Two electrons and a fixed charge of −2 in a trap: a lower bound from the local energy, built term by term

Electrons 1 and 2 move around a fixed centre of charge −2. Their distances from it are a and b, and from each other u, and ∇ acts on the coordinates of both. A harmonic trap of frequency 0.08 pulls both towards the centre. E is the ground-state energy. In atomic units
  H = −∇²/2 + V, with V = 2/a + 2/b + 1/u + 2a²/625 + 2b²/625.
A large variational calculation gives E ≈ 1.1196141 (computed). The task is to prove a lower bound without a basis set.

The configurations are |a − b| ≤ u ≤ a + b. The cosines of the triangle's angles at 1, 2 and the centre are c₁ = (a² + u² − b²)/(2au), c₂ = (b² + u² − a²)/(2bu) and c = (a² + b² − u²)/(2ab). The lowest state is unique and has no nodes, so it is a function of a, b and u that is symmetric in a and b. With Δ = ∇²,
  |∇a|² = 1, |∇b|² = 1, |∇u|² = 2, ∇a·∇b = 0, ∇a·∇u = c₁, ∇b·∇u = c₂, Δa = 2/a, Δb = 2/b, Δu = 4/u.

The local energy of φ = exp(−S) is
  W = Hφ/φ = V + ΔS/2 − |∇S|²/2.
For any state ψ of this form, integration by parts gives ⟨ψ|H − W|ψ⟩ = ∫|∇ψ − ψ∇φ/φ|²/2 ≥ 0, so E ≥ inf W (Barta's inequality). Here S must be finite inside the region. It may have cusps, but no kink across a surface, which would add a delta function to W. W is concave in the coefficients of S, so optimizing them is a convex problem with one constraint for each configuration, and only a few constraints are active. Adding a multiple of f to S changes W at the rate Δf/2 − ∇S·∇f. It can raise the best bound by at most its coefficient times the sum of these rates, weighted by the active constraints' Lagrange multipliers. Limits are for ε → 0⁺. Where W diverges, the constraint is that its leading coefficient is not negative, and the rates are those of that coefficient. The rates use the printed coefficients. Multipliers and optimized values are only computed. The multipliers add up to 1, apart from those where W diverges, and negligible ones are left out. “Proved” means that W ≥ the bound, with its denominators cleared, was verified rigorously for all configurations by Bernstein subdivision. Proved bounds are rounded down, and the gaps and their percentages come from the bounds and E as printed.

Start with S = α(a + b) + βu + γ(a² + b²), for which
  W = (α + 2)/a + (α + 2)/b + (2β + 1)/u + 6γ − β² + 2a²/625 + 2b²/625 − (α + 2γa)²/2 − (α + 2γb)²/2 − βc₁(α + 2γa) − βc₂(α + 2γb).
With γ = 0.04, β = −0.14 and α = −0.33, E ≥ 1.072 is proved, which leaves a gap of 0.048 to the computed E.
At the optimum, the active constraints are:
  (1) a = 7.27, b = 7.27, u = 12.4 (117° apart as seen from the centre): multiplier 1
  (2) a = 2/ε, b = 1/ε, u = 1/ε (both far away, in line on the same side of the centre): ε²W → 2/125 − 10γ², multiplier 2.5
Constraint (1) lies on a = b, where
  W = −β²(4b² − u²)/(4b²) + 2(α + 2)/b + (2β + 1)/u + 6γ + 4b²/625 − (α + 0.5βu/b + 2γb)².

Each new term comes from a scan of simple ones, with constants sized from the variational wave function. Every candidate in turn is added, with all the coefficients roughly optimized, and one is picked by how much of the gap it closes, with a penalty for a long Δf. The other candidates shown are sampled afterwards, favouring those that gain, but leaving out any that beat it or nearly tie. Pairs of the candidates shown are tried too, though some may be skipped. A pair is kept only if it looks clearly better than those tried that include the term picked and have no tiny coefficient. The search also tries dropping a term that it added earlier, or changing any constant in it. These tries are reported only when they are adopted.

Round 1. About 120 candidates are tried for a term δf, including these:
  f = (a − b)²/(20 + a + b)³, Δf = 4(a − b)/(a(20 + a + b)³) − 4(a − b)/(b(20 + a + b)³) + 4/(20 + a + b)³ − 6(a − b)²/(a(20 + a + b)⁴) − 6(a − b)²/(b(20 + a + b)⁴) + 24(a − b)²/(20 + a + b)⁵.
  f = (a − b)²/(10 + u), Δf = 4(a − b)/(a(10 + u)) − 4(a − b)/(b(10 + u)) + 4/(10 + u) − 4(a − b)²/(u(10 + u)²) + 4(a − b)(c₂ − c₁)/(10 + u)² + 4(a − b)²/(10 + u)³.
  f = u²/(50 + a + b)², Δf = 12/(50 + a + b)² − 4u²/(a(50 + a + b)³) − 4u²/(b(50 + a + b)³) − 8u(c₁ + c₂)/(50 + a + b)³ + 12u²/(50 + a + b)⁴.
  f = ln(3 + a) + ln(3 + b), Δf = 2/(a(3 + a)) − 1/(3 + a)² + 2/(b(3 + b)) − 1/(3 + b)².
  f = (a − b)²/(5 + a + b)², Δf = 4(a − b)/(a(5 + a + b)²) − 4(a − b)/(b(5 + a + b)²) + 4/(5 + a + b)² − 4(a − b)²/(a(5 + a + b)³) − 4(a − b)²/(b(5 + a + b)³) + 12(a − b)²/(5 + a + b)⁴.
  f = u²/(50 + a + b), Δf = 12/(50 + a + b) − 2u²/(a(50 + a + b)²) − 2u²/(b(50 + a + b)²) − 4u(c₁ + c₂)/(50 + a + b)² + 4u²/(50 + a + b)³.
One more from the sample is left out, because its weighted sum of rates is unreliable.
With all the coefficients optimized again:
  f | rates at (1), (2) | weighted sum | best δ | bound
  (a − b)²/(20 + a + b)³ | 0.000049, 0 | 0.000049 | 440 | 1.093
  (a − b)²/(10 + u) | 0.089, 0 | 0.089 | 0.23 | 1.093
  u²/(50 + a + b)² | 0.00028, 0 | 0.00028 | 15 | 1.076
  ln(3 + a) + ln(3 + b) | −0.0084, 0 | −0.0084 | −4.9 | 1.107
  (a − b)²/(5 + a + b)² | 0.0052, 0 | 0.0052 | 4.1 | 1.093
  u²/(50 + a + b) | 0.026, 0 | 0.026 | 0.38 | 1.079
Keep ln(3 + a) + ln(3 + b), so that S = α(a + b) + βu + γ(a² + b²) + δ(ln(3 + a) + ln(3 + b)).
With δ = −5, γ = 0.035, β = −0.11 and α = 0.1875, E ≥ 1.1064 is proved, which leaves a gap of 0.013.
At the optimum, the active constraints are:
  (1) a = 7.03, b = 6.5, u = 13.53 (in line on opposite sides of the centre): multiplier 0.42
  (2) a = 7, b = 7, u = 14 (in line on opposite sides of the centre): multiplier 0.27
  (3) a = 10.7, b = 10.7, u = 12 (68° apart as seen from the centre): multiplier 0.22
  (4) a = 8.8, b = 3.3, u = 12.1 (in line on opposite sides of the centre): multiplier 0.09
Constraint (1) lies on a = 0.5u + 0.5ℓ, b = 0.5u − 0.5ℓ for some ℓ, where
  W = (2β + 1)/u + (u + ℓ)²/1250 + (u − ℓ)²/1250 + 6γ + 2δ/((3 + 0.5u + 0.5ℓ)(u + ℓ)) − δ/(2(3 + 0.5u + 0.5ℓ)²) + 4δ/((6 + u − ℓ)(u − ℓ)) − 2δ/(6 + u − ℓ)² + 2(α + 2)/(u + ℓ) + 2(α + 2)/(u − ℓ) − (α + β + γ(u + ℓ) + δ/(3 + 0.5u + 0.5ℓ))²/2 − (α + β + γ(u − ℓ) + 2δ/(6 + u − ℓ))²/2.

Round 2. About 120 candidates are tried for a term ηf, including these:
  f = (b − u)/(3 + a) + (a − u)/(3 + b), Δf = 2/(b(3 + a)) − 4/(u(3 + a)) − 2(b − u)/(a(3 + a)²) + 2c₁/(3 + a)² + 2(b − u)/(3 + a)³ + 2/(a(3 + b)) − 4/(u(3 + b)) − 2(a − u)/(b(3 + b)²) + 2c₂/(3 + b)² + 2(a − u)/(3 + b)³.
  f = ab, Δf = 2a/b + 2b/a.
  f = (a − u)²/(50 + a + u) + (b − u)²/(50 + b + u).
  f = ab/(50 + a + b)², Δf = 2a/(b(50 + a + b)²) + 2b/(a(50 + a + b)²) − 8a/(50 + a + b)³ − 8b/(50 + a + b)³ + 12ab/(50 + a + b)⁴.
  f = (a − b)², Δf = 12 − 4a/b − 4b/a.
  f = ab/(10 + a + b + u), Δf = 2a/(b(10 + a + b + u)) + 2b/(a(10 + a + b + u)) − 2a(2 + c₂)/(10 + a + b + u)² − 4ab/(u(10 + a + b + u)²) − 2b(2 + c₁)/(10 + a + b + u)² + 4ab(2 + c₁ + c₂)/(10 + a + b + u)³.
  f = ab/(50 + a + b), Δf = 2a/(b(50 + a + b)) + 2b/(a(50 + a + b)) − 4a/(50 + a + b)² − 4b/(50 + a + b)² + 4ab/(50 + a + b)³.
With all the coefficients optimized again:
  f | rates at (1), (2), (3), (4) | weighted sum | best η | bound
  (b − u)/(3 + a) + (a − u)/(3 + b) | 0.030, 0.030, −0.024, 0.019 | 0.017 | 0.71 | 1.1146
  ab | 1.5, 1.1, −8.9, 6.4 | −0.46 | no gain (meaning under about 1% of what is left to gain)
  (a − u)²/(50 + a + u) + (b − u)²/(50 + b + u) | 0.0053, −0.0043, 0.063, −0.056 | 0.0099 | no gain
  ab/(50 + a + b)² | 0.00021, 0.00011, −0.0013, 0.0014 | −0.000042 | −14 | 1.1072
  (a − b)² | 1.9, 2, 2, −8.4 | 1.0 | no gain
  ab/(10 + a + b + u) | 0.018, 0.010, −0.15, 0.15 | −0.0092 | −0.32 | 1.1080
  ab/(50 + a + b) | 0.018, 0.012, −0.11, 0.096 | −0.0048 | −0.17 | 1.1074
Keep (b − u)/(3 + a) + (a − u)/(3 + b), so that S = α(a + b) + βu + γ(a² + b²) + δ(ln(3 + a) + ln(3 + b)) + η((b − u)/(3 + a) + (a − u)/(3 + b)).
With η = 0.7, δ = −4.1, γ = 0.0397, β = −0.017 and α = −0.042, E ≥ 1.1145 is proved, which leaves a gap of 0.0051.
At the optimum, the active constraints are:
  (1) a = 7.86, b = 7.56, u = 12.3 (106° apart as seen from the centre): multiplier 0.65
  (2) a = 10.62, b = 4.44, u = 13.8 (128° apart as seen from the centre): multiplier 0.35
  (3) a = 2/ε, b = 1/ε, u = 1/ε (both far away, in line on the same side of the centre): ε²W → 2/125 − 10γ², multiplier 0.12

Round 3. About 120 candidates are tried for a term ζf, including these:
  f = (b − u)³/(10 + a)² + (a − u)³/(10 + b)².
  f = (b − u)³/(3 + a)² + (a − u)³/(3 + b)².
  f = ln(50 + a² + b²), Δf = 12/(50 + a² + b²) − 4a²/(50 + a² + b²)² − 4b²/(50 + a² + b²)².
  f = b²/(20 + a + u)² + a²/(20 + b + u)².
  f = ln(500 + u²), Δf = 12/(500 + u²) − 8u²/(500 + u²)².
With all the coefficients optimized again:
  f | rates at (1), (2), (3) | weighted sum | best ζ | bound
  (b − u)³/(10 + a)² + (a − u)³/(10 + b)² | −0.11, 0.13, 0 | −0.026 | −0.018 | 1.1149
  (b − u)³/(3 + a)² + (a − u)³/(3 + b)² | −0.27, 0.20, 0 | −0.11 | −0.0071 | 1.1153
  ln(50 + a² + b²) | −0.0026, −0.017, 0 | −0.0076 | −0.26 | 1.1161
  b²/(20 + a + u)² + a²/(20 + b + u)² | 0.00056, −0.0039, 0 | −0.0010 | −1.9 | 1.1157
  ln(500 + u²) | 0.0020, 0.00047, 0 | 0.0015 | 1.7 | 1.1167
Keep ln(500 + u²), so that S = α(a + b) + βu + γ(a² + b²) + δ(ln(3 + a) + ln(3 + b)) + η((b − u)/(3 + a) + (a − u)/(3 + b)) + ζ ln(500 + u²).
With ζ = 1.7, η = 0.6, δ = −4.04, γ = 0.04, β = −0.1 and α = −0.0408, E ≥ 1.1166 is proved, which leaves a gap of 0.0030.
At the optimum, the active constraints are:
  (1) a = 8.5, b = 8.3, u = 14.2 (115° apart as seen from the centre): multiplier 0.66
  (2) a = 5.4, b = 5.4, u = 9.1 (115° apart as seen from the centre): multiplier 0.23
  (3) a = 12.05, b = 4.05, u = 16.1 (in line on opposite sides of the centre): multiplier 0.11
  (4) a = 2/ε, b = 1/ε, u = 1/ε (both far away, in line on the same side of the centre): ε²W → 2/125 − 10γ², multiplier 0.075
  (5) a = ε + ε², b = ε, u = ε² (both at the centre, in line on the same side of the centre): ε²W → 2β − 4η/3 + 1, multiplier 0.0025

Round 4. About 110 candidates are tried for a term κf, including these:
  f = u/(5 + a + b), Δf = 4/(u(5 + a + b)) − 2(c₁ + c₂)/(5 + a + b)² − 2u/(a(5 + a + b)²) − 2u/(b(5 + a + b)²) + 4u/(5 + a + b)³.
  f = u², Δf = 12.
  f = au/(5 + a + u) + bu/(5 + b + u).
  f = au/(a + u) + bu/(b + u).
One more from the sample is left out, because its weighted sum of rates is unreliable.
With all the coefficients optimized again:
  f | rates at (1), (2), (3), (4), (5) | weighted sum | best κ | bound
  u/(5 + a + b) | −0.0022, 0.010, −0.010, 0, 0.4 | 0.00075 | 2.3 | 1.11799
  u² | −3.35, 12.5, −2.53, −0.16, 0 | 0.37 | 0.00023 | 1.11676
  au/(5 + a + u) + bu/(5 + b + u) | −0.16, 0.37, 0.11, 0, 0 | −0.0084 | −0.076 | 1.11694
  au/(a + u) + bu/(b + u) | −0.173, 0.383, 0.150, 0, 4 | 0.00041 | no gain
Keep u/(5 + a + b), so that S = α(a + b) + βu + γ(a² + b²) + δ(ln(3 + a) + ln(3 + b)) + η((b − u)/(3 + a) + (a − u)/(3 + b)) + ζ ln(500 + u²) + κu/(5 + a + b).
With κ = 2.3, ζ = 4.3, η = 0.91, δ = −3.86, γ = 0.0399, β = −0.265 and α = −0.021, E ≥ 1.11793 is proved, which leaves a gap of 0.0017.

So far, S = −0.021(a + b) − 0.265u + 0.0399(a² + b²) − 3.86(ln(3 + a) + ln(3 + b)) + 0.91((b − u)/(3 + a) + (a − u)/(3 + b)) + 4.3 ln(500 + u²) + 2.3u/(5 + a + b)
gives E ≥ 1.11793. The gap is 3.5% of the first one. Optimized, all the terms give 1.11799, and leaving out one that was added earlier would give:
  without ln(3 + a) + ln(3 + b): 1.089
  without (b − u)/(3 + a) + (a − u)/(3 + b): 1.1131
  without ln(500 + u²): 1.1153

The search went further. Those steps are left out, as each gained little or was not proved, but they did lead to a better bound. The best one proved is E ≥ 1.11819, which leaves a gap of 0.0014, and comes from
  S = −0.0167(a + b) − 0.189u + 0.03975(a² + b²) − 3.5(ln(3 + a) + ln(3 + b)) + 1.205((b − u)/(3 + a) + (a − u)/(3 + b)) + 2.9 ln(500 + u²) + 3.9u/(5 + a + b) + 40(1/(20 + a + u) + 1/(20 + b + u)).